A sum of squares for a compass model on two triangles that share a side

Each site has a spin ½ with Pauli matrices X, Y, Z, and a string is a product of these. Enclose the lowest eigenvalue E₀ of
  (a) H = Z₁Z₂ + X₁X₃ + Y₂Y₃ + X₂X₄ + Z₃Z₄
  (b) H = −Z₁Z₂ − X₁X₃ − 3Y₂Y₃ − X₂X₄ − Z₃Z₄
  (c) H = X₁X₂ + Y₁Y₃ + 4Z₂Z₃ + 4Y₂Y₄ + 4X₃X₄

Bounds are rounded outwards (lower ones down, upper ones up). Percentages come from the rounded numbers as printed.

(a) Giving each term its own lowest eigenvalue, E₀ ≥ −5. The aim is to write the energy as a constant plus squares A†A, whose means cannot be negative. H is unchanged by the site permutation (1 4)(2 3). Average the ground state over the group that this generates, and write ≃ between operators that then have equal means. Then H ≃ 2Z₁Z₂ + 2X₁X₃ + Y₂Y₃. In A†A, two strings with real coefficients leave a cross term only if they commute, and a relative factor i reverses that. Take
  A₁ = 3 + 2X₁X₃ + Y₂Y₃ + 2Z₃Z₄
    A₁² = 18 + 12X₁X₃ + 6Y₂Y₃ + 12Z₃Z₄ ≃ 18 + 12X₁X₃ + 6Y₂Y₃ + 12Z₁Z₂
Let W = A₁², and compare it with the energy term by term:
operator | coefficient in W | in 6H
Z₁Z₂ | 12 | 12
X₁X₃ | 12 | 12
Y₂Y₃ | 6 | 6
1 | 18 | 0
So 6H ≃ W − 18. As ⟨W⟩ ≥ 0, E₀ ≥ −3.

For an upper bound, start from the uniform mixture with Z₁Z₂ = Z₃Z₄ = −1. With c = cos θ and s = sin θ, U = exp(iθG/2) has U†PU = cP + i·sPG if P anticommutes with G. Apply U in turn for
  G = Z₁X₂Y₃, c₁ = 15/17, s₁ = 8/17
  G = Y₁Z₂X₃, c₂ = 15/17, s₂ = −8/17
  G = Z₁Y₂X₄, c₃ = 12/13, s₃ = −5/13
Only products of the fixed strings have nonzero means in the starting state, so ⟨Z₁Z₂⟩ = ⟨Z₃Z₄⟩ = −c₁c₂c₃ = −2700/3757, ⟨X₁X₃⟩ = c₁s₂c₃ = −1440/3757, ⟨Y₂Y₃⟩ = −s₁ = −8/17, ⟨X₂X₄⟩ = c₁c₂s₃ = −1125/3757. This gives ⟨H⟩ = −2700/3757 − 1440/3757 − 8/17 − 1125/3757 − 2700/3757 = −9733/3757 ≤ −2.5906.

Hence −3 ≤ E₀ ≤ −2.5906, a gap of 16% of the trial energy's depth below the spectrum's mean (at 0). Numerically (uncertified) E₀ ≈ −3.0000, so the upper bound has all of the slack.

(b) Term by term, E₀ ≥ −7. Average as before. Then H ≃ −2Z₁Z₂ − 2X₁X₃ − 3Y₂Y₃. Take
  A₁ = 3 − 4Y₂Y₃ + 2iZ₁X₂Y₃ − 2iZ₂Y₃X₄
    A₁†A₁ = 33 − 24Y₂Y₃ − 16Z₁Z₂ − 16X₂X₄ ≃ 33 − 24Y₂Y₃ − 16Z₁Z₂ − 16X₁X₃
Let W = A₁†A₁:
operator | in W | in 8H
Z₁Z₂ | −16 | −16
X₁X₃ | −16 | −16
Y₂Y₃ | −24 | −24
1 | 33 | 0
So 8H ≃ W − 33. Thus E₀ ≥ −33/8 = −4.125.

For an upper bound, take these blocks side by side (unnormalized, with Z = 1 on ↑):
  6|↑↑↑⟩ − |↑↑↓⟩ − 2|↑↓↑⟩ − 3|↑↓↓⟩ + |↓↑↑⟩ + |↓↑↓⟩ − 2|↓↓↓⟩ on sites 1, 2 and 3, with ⟨X₂⟩ = −11/28, ⟨Z₃⟩ = ⟨Z₁Z₂⟩ = 13/28, ⟨X₁X₃⟩ = 9/28, ⟨Y₂Y₃⟩ = 11/14
  3|↑⟩ − |↓⟩ on site 4, with ⟨X₄⟩ = −3/5, ⟨Z₄⟩ = 4/5
A term's mean is the product of its parts' means in the blocks. This gives ⟨H⟩ = −13/28 − 9/28 − 3·(11/14) − (−11/28)·(−3/5) − (13/28)·(4/5) = −15/4 = −3.75.

Hence −4.125 ≤ E₀ ≤ −3.75, a gap of 10% of the trial energy's depth below the spectrum's mean (at 0). Numerically E₀ ≈ −4.1231, so the upper bound has over 99% of the slack.

(c) Term by term, E₀ ≥ −14. Take
  A₁ = 4 + 8Z₂Z₃ − iY₁Z₂X₃ + iX₁Y₂Z₃ + 4iZ₂Y₃X₄ − 4iX₂Z₃Y₄
    A₁†A₁ = 114 + 64Z₂Z₃ + 16Y₁Y₃ + 16X₁X₂ + 64X₃X₄ + 64Y₂Y₄ + 8Y₁Y₂Y₃Y₄ + 8X₁X₂X₃X₄
Let W = A₁†A₁:
operator | in W | in 16H
X₁X₂ | 16 | 16
Y₁Y₃ | 16 | 16
Z₂Z₃ | 64 | 64
Y₂Y₄ | 64 | 64
X₃X₄ | 64 | 64
Y₁Y₂Y₃Y₄ | 8 | 0
X₁X₂X₃X₄ | 8 | 0
1 | 114 | 0
So 16H = W − 114 − 8Y₁Y₂Y₃Y₄ − 8X₁X₂X₃X₄. As ⟨W⟩ ≥ 0 and no string's mean exceeds 1 in size, E₀ ≥ (−114 − 8 − 8)/16 = −65/8 = −8.125.

For an upper bound, take these blocks side by side:
  |↑⟩ − |↓⟩ on site 1, with ⟨X₁⟩ = −1, ⟨Y₁⟩ = 0
  |↑↑↑⟩ − 3|↑↑↓⟩ + 3|↑↓↑⟩ − 5|↑↓↓⟩ + 5|↓↑↑⟩ − 3|↓↑↓⟩ + 3|↓↓↑⟩ − |↓↓↓⟩ on sites 2, 3 and 4, with ⟨X₂⟩ = 7/11, ⟨Y₃⟩ = 0, ⟨Y₂Y₄⟩ = ⟨Z₂Z₃⟩ = −6/11, ⟨X₃X₄⟩ = −7/11
This gives ⟨H⟩ = (−1)·(7/11) + 4·(−6/11) + 4·(−6/11) + 4·(−7/11) = −83/11 ≤ −7.5454.

Hence −8.125 ≤ E₀ ≤ −7.5454, a gap of 7.7% of the trial energy's depth below the spectrum's mean (at 0). Numerically E₀ ≈ −8.1240, so the upper bound has over 99% of the slack.